Sums of squares for the gap of a 5-state chain with a matrix-product ground state

On an infinite chain with the states |0⟩, |1⟩, |2⟩, |3⟩, |4⟩, Ω has amplitudes ⋯A(s₁)A(s₂)⋯, where
A(0) = [[0,2,0], [0,0,−1], [−2,0,0]]
A(1) = [[1,0,0], [0,−2,0], [0,0,1]]
A(2) = [[0,0,1], [2,0,0], [0,1,0]]
A(3) = [[0,0,1], [1,0,0], [0,−2,0]]
A(4) = [[0,0,2], [−1,0,0], [0,1,0]]
In H = Σhᵢ, each h projects 2 adjacent sites on the kernel of their density matrix in Ω. Bound the bulk gap Δ.

All bounds are rounded outwards (lower ones down, upper ones up). The percentage width comes from the printed bounds.

The entries of A(s₁)A(s₂) give the 2-site states that occur in Ω:
(1,1): 4|02⟩ + 2|03⟩ − 2|04⟩ + |11⟩ − 2|20⟩ − 2|30⟩ − 4|40⟩
(1,2): −4|01⟩ + 2|10⟩ + |22⟩ − 2|23⟩ + |24⟩ + |32⟩ − 2|33⟩ + |34⟩ + 2|42⟩ − 4|43⟩ + 2|44⟩
(1,3): −2|00⟩ + |12⟩ + |13⟩ + 2|14⟩ + |21⟩ + |31⟩ + 2|41⟩
(2,1): 2|00⟩ − 4|12⟩ − 2|13⟩ + 2|14⟩ + 2|21⟩ + |31⟩ − |41⟩
(2,2): −|02⟩ + 2|03⟩ − |04⟩ + 4|11⟩ + 4|20⟩ + 2|30⟩ − 2|40⟩
(2,3): −|01⟩ + 2|10⟩ + 2|22⟩ + 2|23⟩ + 4|24⟩ + |32⟩ + |33⟩ + 2|34⟩ − |42⟩ − |43⟩ − 2|44⟩
(3,1): −2|01⟩ − 2|10⟩ + 2|22⟩ + |23⟩ − |24⟩ − 4|32⟩ − 2|33⟩ + 2|34⟩ + 2|42⟩ + |43⟩ − |44⟩
(3,2): −4|00⟩ + |12⟩ − 2|13⟩ + |14⟩ − 2|21⟩ + 4|31⟩ − 2|41⟩
(3,3): −2|02⟩ − 2|03⟩ − 4|04⟩ + |11⟩ − |20⟩ + 2|30⟩ − |40⟩
They span 9 of 25 dimensions. Products of length 2 span all 3×3 matrices and 3 sites have exactly 9 zero-energy states. So on any longer stretch those differ only by their end indices, and Ω is the infinite chain's only one. The range of h, split into the parts P that it does not mix, is the orthogonal complement, spanned by these vectors:
P₁: |00⟩ − |21⟩ + |31⟩ + |41⟩; |00⟩ + 2|12⟩ − |13⟩ + 2|14⟩ − |31⟩ − |41⟩; |00⟩ + 2|12⟩ − |13⟩ − 2|14⟩ + 3|21⟩ + 2|31⟩; 2|00⟩ + |12⟩ + 3|13⟩ + |14⟩ + 2|31⟩ − 2|41⟩
P₂: |22⟩ − |34⟩; |23⟩ + |44⟩; |33⟩ + |42⟩; |01⟩ + |22⟩ − |23⟩ − |32⟩ + |33⟩ − |43⟩; |01⟩ + |10⟩ + |23⟩ − |32⟩ − |34⟩ + |42⟩ − |43⟩; 2|01⟩ + |22⟩ − |23⟩ + |24⟩ − |33⟩ + |42⟩; |01⟩ + |10⟩ + 2|22⟩ − 2|24⟩ + |32⟩ + |34⟩; |01⟩ − 2|10⟩ + |23⟩ + |24⟩ − |34⟩ + |42⟩ − 2|43⟩
P₃: 2|03⟩ − 2|04⟩ − 2|11⟩ + |20⟩ + |40⟩; |02⟩ + |03⟩ − |04⟩ + 2|11⟩ − |20⟩ + 3|40⟩; 2|02⟩ − |03⟩ − 2|04⟩ + 2|20⟩ − |30⟩ + 2|40⟩; 2|02⟩ + |03⟩ − 2|11⟩ + 4|30⟩

The transfer map E(X) = ΣA(s)XA(s)ᵀ is [[1,4,6], [6,4,1], [4,6,1]] on X₁₁,X₂₂,X₃₃ and [[−2,−2,1], [−1,−2,2], [−4,1,1]] on X₁₂,X₂₃,X₃₁ (likewise transposed). From (x − 11)(x² + 5x + 10)(x³ + 3x² − 13)² = 0 its top eigenvalue is λ = 11, with left eigenvector L = diag(32, 38, 23) and right R = diag(1, 1, 1). The next in modulus is 3.16e^(±0.79πi), so the correlation length is 0.802.

One site has density matrix [[258,0,0,0,0], [0,207,0,0,0], [0,0,207,62,11], [0,0,62,162,−20], [0,0,11,−20,189]]/1023. A single mode Σₓe^(ikx)(Oₓ − ⟨O⟩)Ω is orthogonal to Ω, so Δ is at most its energy f/S, where f and S are the Fourier sums over all x of ⟨O₀†HOₓ⟩ and of the connected Cₓ = ⟨O₀†Oₓ⟩. Cₓ and S come from unrounded values. The 9 best distinct bounds from the |s⟩⟨t|, with k the best multiple of π/2 or π/3 for each O:
O | ⟨O⟩ | C₀, C₁, C₂ | f | k | S | Δ ≤
|0⟩⟨1| | 0 | 69/341, −80/3751, 2/3751 | 0.235 − 0.0115 cos k | π | 291/1199 | 1.02
|0⟩⟨2| | 0 | 69/341, −0.0322, 0.00103 | 0.213 − 0.0361 cos k | π | 0.263 | 0.948
|0⟩⟨3| | 0 | 54/341, −68/11253, 0.000549 | 0.1686 − 0.008162 cos k | π | 0.1704 | 1.04
|0⟩⟨4| | 0 | 63/341, 0.0377, 20/3993 | 0.2093 + 0.03393 cos k | 0 | 0.2735 | 0.890
|1⟩⟨3| | 0 | 54/341, −76/3751, 0.00839 | 0.1814 − 0.02115 cos k | π | 0.2203 | 0.920
|3⟩⟨1| | 0 | 69/341, −76/3751, 0.00839 | 0.266 − 0.0161 cos k | π | 0.264 | 1.07
|4⟩⟨0| | 0 | 86/341, 0.0377, 20/3993 | 0.316 + 0.0274 cos k | 0 | 0.341 | 1.01
|4⟩⟨2| | 1/93 | 0.202, −0.0120, −0.000738 | 0.256 + 0.0316 cos k | π | 0.221 | 1.02
|4⟩⟨3| | −20/1023 | 0.158, −0.0144, 0.00169 | 0.212 + 0.00341 cos k | π | 0.188 | 1.11
Optimizing a plane wave of one tensor B that replaces the A's on 1, 2, 3 sites (36, 180, 900 parameters, 7 s) gives Δ ≤ 0.227, 0.199, 0.196 at k = π.

Lower bounds. Let εₘ be the least nonzero level of m consecutive terms with open ends. Terms more than 1 apart commute, so their products are ≥ 0, and ‖h‖ ≤ 1. Squaring the block and adding its translates, as Knabe did, then gives Δ ≥ (mεₘ − 1)/(m − 1), which no length below makes positive. More flexibly, a semidefinite program makes Σᵢⱼhᵢhⱼ/(m − |i − j|) − γΣhᵢ/m + Y⊗1 − 1⊗Y ≥ 0 on the block, where Y acts on the excited states of m − 1 terms, within each class of strings that they connect. Over all translates Y cancels and only distant products are missing, so H² ≥ γH and Δ ≥ γ.
m | largest matrix | εₘ ≥ | unknowns in Y | γ | seconds
2 | 47 | 0.1523 | 56 | fails (≈ −0.47) | 0.07
3 | 219 | 0.1780 | 2322 | 0.152 | 6

What mattered at m = 3. Each version of that inequality is limited by a worst block state (uncertified), whose products at distance 0, 1, … add up to about the best γ, in units of its energy. With Y = 0 it has 32, 54, 14% of its energy on successive terms, whereas Y forces equal shares.
version | % of its energy in the leading parts of h | products by distance | γ
Y = 0 | P₃: 45, P₂: 34, P₁: 21 | 1.000, −1.239, 0.077 | none
no products beyond distance 1 | P₂: 40, P₁: 30, P₃: 30 | 1.000, −1.122 | none
full | P₃: 35, P₂: 33, P₁: 32 | 1.000, −0.940, 0.092 | 0.152
The best trial state puts 32, 28, 40% of its energy in P₁, P₂, P₃.

So 0.152 ≤ Δ ≤ 0.196, a width of 22% of the upper bound. A ring of 6 sites has gap 0.195 (uncertified).